Certifying the spin gap of a C₁₂H₁₂ non-Kekulé diradical with one square in the extended Hubbard model

The molecule is C₁₂H₁₂, with the SMILES [CH2]C(=C)C(C=C)=C1C(=C)C=C1[CH2]. Its 12 carbons, numbered in that order, have one π orbital each, and the 12 bonds are 1–2–3, 4–5–6, 7–8–9, 10–11–12, 2–4, 4–7, 7–11 and 8–10. The Hamiltonian is H = −t Σ hᵢⱼ + U Σ nᵢ↑nᵢ↓ + V Σ (nᵢ − 1)(nⱼ − 1), where hᵢⱼ = Σσ (c†ᵢσ cⱼσ + h.c.) hops along a bond. Here t = 1, U = 3 and V = 1 on the bonds, so energies are in units of t.

For 12 π electrons in this finite lattice model, E(S) is the lowest energy with total spin S. Which spin lies lowest, and by how much?

Bounds are rounded outwards (lower ones down, upper ones up). Gaps and ratios come from the rounded numbers.

The Hückel levels are ±2.431, ±1.862, ±1.190, ±1, ±0.455 and 0 (twice), so 12 free electrons leave an open shell, with two in the two orbitals at 0. That level is spanned by |1⟩ − |3⟩ and |9⟩ − |10⟩ + |12⟩, which share no atom. Atoms 1, 3, 4, 6, 8 and 11 form one sublattice, against six in the other, so Ovchinnikov's rule suggests S = 0. The table has the first four of the seven possible spins.

S | multiplets | free electrons | E(S) ≤ (Lanczos vector)
0 | 226,512 | −13.88 | −9.0856
1 | 382,239 | −13.88 | −9.0629
2 | 196,625 | −12.97 | −8.4983
3 | 44,044 | −10.97 | −7.1429

The trial states suggest Δ = E(1) − E(0) ≈ 0.0227, but a positive lower bound on Δ needs a lower bound on E(1) above −9.0856. We minimize ⟨H⟩ over moments for which ⟨A†B⟩ is a positive semidefinite matrix, and verify the dual solution in interval arithmetic. The sector enters as ⟨A†Z⟩ = 0 for Z = Σnᵢ − 12 and the total Sᶻ − S and S⁺, which annihilate a multiplet's top state. Moments are averaged over particle–hole conjugation and the four permutations of the atoms that preserve H. Rung 0 draws A and B from 1, cᵢσ, nᵢ, nᵢ↑nᵢ↓, cᵢ↑cᵢ↓ and the spins Sᵢ, and each later rung adds a family, all together with adjoints, spin-rotated images and i ↔ j.

rung | added | moments | seconds | E(0) ≥ | E(1) ≥ | Δ ≥ | Δ ≤
0 | – | 190 and 335 | 0.3 | −13.8756 | −13.8756 | −4.7900 | 4.8127
1 | nᵢ↓cᵢ↑ on the 12 atoms | 246 and 452 | 0.4 | −12.0478 | −11.8859 | −2.8003 | 2.9849
2 | c†c and cc on all 66 pairs (the D, Q and G conditions) | 1490 and 3817 | 77 | −9.3718 | −9.2782 | −0.1926 | 0.3089
3 | Sᶻᵢcⱼ↑ + S⁻ᵢcⱼ↓ on the 12 bonds | 1619 and 4067 | 79 | −9.3474 | −9.2698 | −0.1842 | 0.2845

No rung proves Δ > 0: the last leaves 0.2069 between the bounds on E(1), which is 9.1 times the expected gap. The differences of each rung's two lower bounds, 0.1619, 0.0936 and 0.0776 from rung 1 on, are only estimates. At rung 1, a rotation-invariant mixture with only ⟨S²⟩ ≥ 2 has 246 moments and gives E(1) ≥ −12.0478, a loss of 0.1619. Keeping Sᶻ = 1 but dropping the condition on S⁺ gives −11.8859, with no loss at these digits.

Some uncertified moments at rung 3, beside the symmetry-averaged trial states', are:

moment | S = 0, optimum | S = 0, trial | S = 1, optimum | S = 1, trial
⟨Sᶻ₁⟩ | 0.000 | 0.000 | 0.277 | 0.286
⟨Sᶻ₂⟩ | 0.000 | 0.000 | −0.066 | −0.071
⟨Sᶻ₄⟩ | 0.000 | 0.000 | 0.0001 | −0.010
⟨Sᶻ₅⟩ | 0.000 | 0.000 | 0.003 | 0.004
⟨Sᶻ₆⟩ | 0.000 | 0.000 | 0.008 | −0.010
⟨Sᶻ₇⟩ | 0.000 | 0.000 | 0.024 | 0.012
⟨Sᶻ₈⟩ | 0.000 | 0.000 | −0.058 | −0.065
⟨Sᶻ₉⟩ | 0.000 | 0.000 | 0.194 | 0.205
⟨h₁₂⟩ | 1.175 | 1.186 | 1.171 | 1.195
⟨h₂₄⟩ | 0.736 | 0.697 | 0.721 | 0.660
⟨h₄₅⟩ | 0.808 | 0.763 | 0.823 | 0.768
⟨h₄₇⟩ | 1.314 | 1.377 | 1.299 | 1.399
⟨h₅₆⟩ | 1.596 | 1.640 | 1.580 | 1.638
⟨h₇₈⟩ | 0.674 | 0.638 | 0.670 | 0.623
⟨h₈₉⟩ | 1.354 | 1.387 | 1.351 | 1.386
⟨h₈,₁₀⟩ | 0.906 | 0.908 | 0.901 | 0.918
electrons per orbital at −1.000 | 1.873 | 1.872 | 1.869 | 1.872
electrons per orbital at −0.455 | 1.778 | 1.788 | 1.748 | 1.802
electrons per orbital at 0.000 | 1.000 | 1.000 | 1.000 | 1.000
electrons per orbital at 0.455 | 0.222 | 0.212 | 0.252 | 0.198

For other values of V the first rungs give these lower bounds on Δ.

V | E(0) ≤ | E(1) ≤ | difference | rung 1 | rung 2
0 | −7.691 | −7.663 | 0.028 | −0.770 | −0.253
0.375 | −8.157 | −8.130 | 0.027 | −1.375 | −0.219
0.75 | −8.686 | −8.661 | 0.025 | −2.153 | −0.202
1.5 | −10.070 | −10.054 | 0.016 | −4.517 | −0.289
3 | −21.190 | −18.676 | 2.514 | −4.727 | 1.304